Stretching zero-point energy of HCCCCCCCN

Consider the 8 bonds of HCCCCCCCN, leaving out all other motion: 1 is C–C (1.220 Å, a = 1.89 Å⁻¹); 2 is C–C (1.361 Å, a = 1.84 Å⁻¹); 3 is C–C (1.230 Å, a = 1.9 Å⁻¹); 4 is C–C (1.354 Å, a = 1.85 Å⁻¹); 5 is C–C (1.228 Å, a = 1.9 Å⁻¹); 6 is C–C (1.368 Å, a = 1.84 Å⁻¹); 7 is C–N (1.167 Å, a = 2.17 Å⁻¹); 8 is C–H (1.075 Å, a = 1.88 Å⁻¹). With Δrᵢ a bond's extension and aᵢ its Morse parameter, let xᵢ = aᵢΔrᵢ ∈ ℝ, pᵢ = −i∂/∂xᵢ and yᵢ = 1 − exp(−xᵢ). Wilson's kinetic matrix and B3LYP/def2-SVP force constants, rounded and without couplings under 0.4%, give symmetric matrices g and f. In cm⁻¹, H = p·gp + y·fy, with

p·gp = 10p₁² + 9.51(p₂² + p₆²) + 10.1(p₃² + p₅²) + 9.62p₄² + 12.3p₇² + 64.1p₈² − 9.8(p₁p₂ + p₂p₃ + p₅p₆) − 10p₁p₈ − 9.9(p₃p₄ + p₄p₅) − 11p₆p₇,
y·fy = 115000y₁² + 59700y₂² + 107000y₃² + 60400y₄² + 108000y₅² + 58700y₆² + 100000y₇² + 45700y₈² + 12000(y₁y₂ + y₃y₄) − 6100y₁y₃ + 2200(y₁y₄ + y₄y₇) − 1300y₁y₅ − 1400y₁y₈ + 11000y₂y₃ − 3700y₂y₄ + 2300y₂y₅ − 560y₂y₆ − 6800y₃y₅ + 1800y₃y₆ − 1200y₃y₇ + 13000y₄y₅ − 3300y₄y₆ + 9600y₅y₆ − 5500y₅y₇ + 10000y₆y₇.

Bound its lowest eigenvalue E. All claims are about this model, not about experiment.

Bounds, including any figure marked "at least", are rounded outwards (lower ones down, upper ones up); within lower bounds, ε and d·η/2 are rounded up. The percentages below come from the printed numbers.

Uncoupled, each bond would be a Morse oscillator with energy √(gᵢᵢfᵢᵢ) − gᵢᵢ/4, in all 1069.881 + 751.112 + 1037.042 + 759.860 + 1041.889 + 744.775 + 1105.979 + 1695.515 = 8206.053. Since |2gᵢⱼpᵢpⱼ| ≤ ε(gᵢᵢpᵢ² + gⱼⱼpⱼ²) for ε = |gᵢⱼ|/√(gᵢᵢgⱼⱼ), and likewise for f, paying for the cross terms leaves the shares (0.299, −0.003, −0.003, −0.006, −0.003, −0.009, 0.491, 0.802) of the gᵢᵢ and (0.869, 0.807, 0.778, 0.756, 0.778, 0.828, 0.886, 0.99) of the fᵢᵢ. With a share that is negative, this way of separating the bonds gives no useful bound.

Completing a square with any vector field F(x) gives p·gp ≥ div F − F·g⁻¹F. Take F = N(y − η) for a matrix N with diagonal d, so that div F = Σdᵢ(1 − yᵢ), and put η = f⁻¹d/2. What remains is a quadratic form, and

E ≥ tr N − d·η/2 whenever f − Nᵀg⁻¹N ⪰ 0.

For N = diag(464.7, 169.2, 219.1, 131.9, 227.7, 178.8, 622.6, 1503.8) that matrix has the pivots 73800, 49400, 83500, 50800, 81000, 44200, 21600, 1.14, and E ≥ 3517.8 − 14.33. The choice N = √(gf) makes the matrix vanish. Its trace is half the sum of the harmonic frequencies 481.9, 949.4, 1356.3, 2134.4, 2250.7, 2286.6, 2357.1, 3470.7, which before their rounding is at least 7643.65. It has d = (1027.66, 640.64, 958.07, 638.32, 963.75, 634.94, 1073.62, 1706.65) and η = (0.00443, 0.00461, 0.00424, 0.00450, 0.00423, 0.00470, 0.00523, 0.0187), whose unrounded values give d·η/2 ≤ 29.55.

From above, take the product of exp(−bᵢ(1 − mᵢ)xᵢ + bᵢyᵢ), with b = (107.2, 79.23, 102.9, 79.24, 103.4, 78.56, 90.17, 26.7) and means ⟨y⟩ = m = (0.00458, 0.00554, 0.00452, 0.00552, 0.0045, 0.00565, 0.00535, 0.0188). Its energy is 4087.02 (kinetic) + 4087.82 (variances) + 32.51 (m·fm). Ritz's method multiplies it by polynomials in y. Each distance below is to the best opposite bound, 7614.10 or 7635.0, relative to the anharmonic correction 29.55.

method | bound | distance | time
N diagonal | ≥ 3503.47 | 14000% | 30 ms
N on bonds that meet (22 entries) | ≥ 7011.6 | 2110% | 60 ms
N full (64 entries) | ≥ 7614.10 | 71% | 40 ms
degree 0 (1 function) | ≤ 8207.4 | 2010% | 60 ms
degree 2 (45 functions) | ≤ 7771.0 | 531% | 60 ms
degree 4 (495 functions) | ≤ 7667.2 | 180% | 80 ms
degree 6 (3003 functions) | ≤ 7635.0 | 71% | 200 ms

So 7614.10 ≤ E ≤ 7635.0 for HCCCCCCCN, and the uncoupled value is too high by at least 570.

Forcing some entries of N to zero, and maximizing its trace again, shows what the 5 kinds of pair with the largest |NᵢⱼNⱼᵢ| are worth; the loss is the fall in the lower bound. Couplings are relative to the geometric mean of the diagonal, and the correlation of the y's is the Ritz state's.

pairs | bonds | in g | in f | correlation | loss
(5,6) | C–C, C–C | −0.500 | 0.060 | −0.318 | 400
(3,4) | C–C, C–C | −0.502 | 0.075 | −0.326 | 380
(2,3) | C–C, C–C | −0.500 | 0.069 | −0.321 | 390
(4,5) | C–C, C–C | −0.502 | 0.080 | −0.327 | 380
(6,7) | C–C, C–N | −0.509 | 0.065 | −0.309 | 400

For other masses, recalculate the full N, and the Ritz value at degree 6 with b and m adapted to the new g. A deuteron on bond 8 makes g₈₈ = 34.56 and 7155 ≤ E ≤ 7178.

Gaps and ratios use the printed bounds unless stated. Intermediate decimals and uncertified values are each rounded from full precision. The final lower bound is that of the full N, kept to eight decimals.